Six particles on a line with contact forces, of masses 1, 1, 1, 1, 1 and 1

In the 1D continuum (ħ = 1), six particles with masses 1, 1, 1, 1, 1 and 1 have
H = p₁²/2 + p₂²/2 + p₃²/2 + p₄²/2 + p₅²/2 + p₆²/2 − δ(x₁₂) − δ(x₁₃) − δ(x₁₄) − 3δ(x₁₅) − 3δ(x₁₆) − δ(x₂₃) − δ(x₂₄) − 3δ(x₂₅) − 3δ(x₂₆) − δ(x₃₄) − 3δ(x₃₅) − 3δ(x₃₆) − 3δ(x₄₅) − 3δ(x₄₆) + δ(x₅₆).
E is the bottom of the spectrum at zero total momentum, with no exchange symmetry imposed. Here xᵢⱼ = xᵢ − xⱼ.

Final and intermediate bounds are rounded outwards (lower ones down, upper ones up). Percentage gaps come from the printed bounds.

1. Pairs. If the momentum k is conjugate to a separation x, the lowest level of ak² − gδ(x) is −g²/(4a). A sum of such terms is at least the sum of their minima, and repulsions can be dropped. If each particle splits its kinetic energy equally among its attractive pairs, they get a = 0.2, 0.2, 0.2, 0.225, 0.225, 0.2, 0.2, 0.225, 0.225, 0.2, 0.225, 0.225, 0.225, 0.225, and E ≥ −(6/0.2 + 8·9/0.225)/4 = −87.5.

2. Local energy. The kinks of ψ = exp(−(1/2)(|x₁₂| + |x₁₃| + |x₁₄| + 3|x₁₅| + 3|x₁₆| + |x₂₃| + |x₂₄| + 3|x₂₅| + 3|x₂₆| + |x₃₄| + 3|x₃₅| + 3|x₃₆| + 3|x₄₅| + 3|x₄₆| − |x₅₆|)) cancel every δ. With the particles in a given order, ψ decays along each gap at a rate that sums the coefficients across it. Let Q = Σ (change of rate at a particle)²/(its mass). With rates in units of 1/2, Hψ/ψ = −(1/8)Q. Up to symmetry, with relative multiplicities marked ×, the orders are
123456 (×2): rates 9, 16, 21, 24, 11; Q = 9² + 7² + 5² + 3² + 13² + 11² = 454
123546 (×2): rates 9, 16, 21, 14, 11; Q = 9² + 7² + 5² + 7² + 3² + 11² = 334
123564 (×2): rates 9, 16, 21, 14, 9; Q = 9² + 7² + 5² + 7² + 5² + 9² = 310
125346 (×2): rates 9, 16, 15, 14, 11; Q = 9² + 7² + 1² + 1² + 3² + 11² = 262
125364 (×2): rates 9, 16, 15, 14, 9; Q = 9² + 7² + 1² + 1² + 5² + 9² = 238
125634: rates 9, 16, 15, 16, 9; Q = 9² + 7² + 1² + 1² + 7² + 9² = 262
152346 (×2): rates 9, 14, 15, 14, 11; Q = 9² + 5² + 1² + 1² + 3² + 11² = 238
152364: rates 9, 14, 15, 14, 9; Q = 9² + 5² + 1² + 1² + 5² + 9² = 214
512346: rates 11, 14, 15, 14, 11; Q = 11² + 3² + 1² + 1² + 3² + 11² = 262
By Barta's inequality the worst order, 123456, gives E ≥ −(1/8)·454 = −56.75.

3. The same ψ as a trial state. An order's weight is its relative multiplicity (1 unless marked) over the product of its rates:
Σ weights = 2/798336 + 2/465696 + 2/381024 + 2/332640 + 2/272160 + 1/311040 + 2/291060 + 1/238140 + 1/355740 ≤ 0.000042507,
Σ weights·Q = 908/798336 + 668/465696 + 620/381024 + 524/332640 + 476/272160 + 262/311040 + 476/291060 + 214/238140 + 262/355740 ≥ 0.011636,
so E ≤ −(1/8)·0.011636/0.000042507 ≤ −34.21.

Result: −56.75 ≤ E ≤ −34.21. Relative to the trial state's total binding, 34.21, the gaps are 156% (equal shares) and 65.9% (local energy). Orders equivalent to 123456 hold 5.9% of ψ², and those equivalent to 125364, with the largest weight, hold 17.3%.

Second case. Six particles with masses 1, 1, 1, 1, 1 and 1 have
H = p₁²/2 + p₂²/2 + p₃²/2 + p₄²/2 + p₅²/2 + p₆²/2 − 2δ(x₁₂) − 2δ(x₁₃) − 2δ(x₁₄) − δ(x₁₅) − δ(x₁₆) − 2δ(x₂₃) − 2δ(x₂₄) − δ(x₂₅) − δ(x₂₆) − 2δ(x₃₄) − δ(x₃₅) − δ(x₃₆) − δ(x₄₅) − δ(x₄₆) − δ(x₅₆).

1. Pairs. If each particle splits its kinetic energy equally among its pairs, they get a = 0.2, 0.2, 0.2, 0.2, 0.2, 0.2, 0.2, 0.2, 0.2, 0.2, 0.2, 0.2, 0.2, 0.2, 0.2, and E ≥ −(6·4/0.2 + 9/0.2)/4 = −41.25.

2. Local energy. The kinks of ψ = exp(−(1/2)(2|x₁₂| + 2|x₁₃| + 2|x₁₄| + |x₁₅| + |x₁₆| + 2|x₂₃| + 2|x₂₄| + |x₂₅| + |x₂₆| + 2|x₃₄| + |x₃₅| + |x₃₆| + |x₄₅| + |x₄₆| + |x₅₆|)) cancel every δ. With rates in units of 1/2, Hψ/ψ = −(1/8)Q. Up to symmetry, with relative multiplicities marked ×, the orders are
123456 (×2): rates 8, 12, 12, 8, 5; Q = 8² + 4² + 4² + 3² + 5² = 130
123546 (×2): rates 8, 12, 12, 11, 5; Q = 8² + 4² + 1² + 6² + 5² = 142
123564 (×2): rates 8, 12, 12, 11, 8; Q = 8² + 4² + 1² + 3² + 8² = 154
125346 (×2): rates 8, 12, 13, 11, 5; Q = 8² + 4² + 1² + 2² + 6² + 5² = 146
125364 (×2): rates 8, 12, 13, 11, 8; Q = 8² + 4² + 1² + 2² + 3² + 8² = 158
125634: rates 8, 12, 13, 12, 8; Q = 8² + 4² + 1² + 1² + 4² + 8² = 162
152346 (×2): rates 8, 11, 13, 11, 5; Q = 8² + 3² + 2² + 2² + 6² + 5² = 142
152364: rates 8, 11, 13, 11, 8; Q = 8² + 3² + 2² + 2² + 3² + 8² = 154
512346: rates 5, 11, 13, 11, 5; Q = 5² + 6² + 2² + 2² + 6² + 5² = 130
By Barta's inequality the worst order, 125634, gives E ≥ −(1/8)·162 = −20.25.

3. The same ψ as a trial state.
Σ weights = 2/46080 + 2/63360 + 2/101376 + 2/68640 + 2/109824 + 1/119808 + 2/62920 + 1/100672 + 1/39325 ≤ 0.00021755,
Σ weights·Q = 260/46080 + 284/63360 + 308/101376 + 292/68640 + 316/109824 + 162/119808 + 284/62920 + 154/100672 + 130/39325 ≥ 0.030995,
so E ≤ −(1/8)·0.030995/0.00021755 ≤ −17.80.

Result: −20.25 ≤ E ≤ −17.80. Relative to the trial state's total binding, 17.80, the gaps are 132% (equal shares) and 13.8% (local energy). Orders equivalent to 125634 hold 3.8% of ψ², and those equivalent to 123456, with the largest weight, hold 20.0%.

Third case. Six particles with masses 1, 1, 1, 1, 1 and 1 have
H = p₁²/2 + p₂²/2 + p₃²/2 + p₄²/2 + p₅²/2 + p₆²/2 − δ(x₁₂) − δ(x₁₃) − δ(x₁₄) − 3δ(x₁₅) − 3δ(x₁₆) − δ(x₂₃) − δ(x₂₄) − 3δ(x₂₅) − 3δ(x₂₆) − δ(x₃₄) − 3δ(x₃₅) − 3δ(x₃₆) − 3δ(x₄₅) − 3δ(x₄₆).

1. Pairs. If each particle splits its kinetic energy equally among its attractive pairs, they get a = 0.2, 0.2, 0.2, 0.225, 0.225, 0.2, 0.2, 0.225, 0.225, 0.2, 0.225, 0.225, 0.225, 0.225, and E ≥ −(6/0.2 + 8·9/0.225)/4 = −87.5.

2. Local energy. The kinks of ψ = exp(−(1/2)(|x₁₂| + |x₁₃| + |x₁₄| + 3|x₁₅| + 3|x₁₆| + |x₂₃| + |x₂₄| + 3|x₂₅| + 3|x₂₆| + |x₃₄| + 3|x₃₅| + 3|x₃₆| + 3|x₄₅| + 3|x₄₆|)) cancel every δ. With rates in units of 1/2, Hψ/ψ = −(1/8)Q. Up to symmetry, with relative multiplicities marked ×, the orders are
123456 (×2): rates 9, 16, 21, 24, 12; Q = 9² + 7² + 5² + 3² + 12² + 12² = 452
123546 (×2): rates 9, 16, 21, 15, 12; Q = 9² + 7² + 5² + 6² + 3² + 12² = 344
123564 (×2): rates 9, 16, 21, 15, 9; Q = 9² + 7² + 5² + 6² + 6² + 9² = 308
125346 (×2): rates 9, 16, 16, 15, 12; Q = 9² + 7² + 1² + 3² + 12² = 284
125364 (×2): rates 9, 16, 16, 15, 9; Q = 9² + 7² + 1² + 6² + 9² = 248
125634: rates 9, 16, 16, 16, 9; Q = 9² + 7² + 7² + 9² = 260
152346 (×2): rates 9, 15, 16, 15, 12; Q = 9² + 6² + 1² + 1² + 3² + 12² = 272
152364: rates 9, 15, 16, 15, 9; Q = 9² + 6² + 1² + 1² + 6² + 9² = 236
512346: rates 12, 15, 16, 15, 12; Q = 12² + 3² + 1² + 1² + 3² + 12² = 308
By Barta's inequality the worst order, 123456, gives E ≥ −(1/8)·452 = −56.5.

3. The same ψ as a trial state.
Σ weights = 2/870912 + 2/544320 + 2/408240 + 2/414720 + 2/311040 + 1/331776 + 2/388800 + 1/291600 + 1/518400 ≤ 0.000035639,
Σ weights·Q = 904/870912 + 688/544320 + 616/408240 + 568/414720 + 496/311040 + 260/331776 + 544/388800 + 236/291600 + 308/518400 ≥ 0.010361,
so E ≤ −(1/8)·0.010361/0.000035639 ≤ −36.34.

Result: −56.5 ≤ E ≤ −36.34. Relative to the trial state's total binding, 36.34, the gaps are 141% (equal shares) and 55.5% (local energy). Orders equivalent to 123456 hold 6.4% of ψ², and those equivalent to 125364, with the largest weight, hold 18.0%.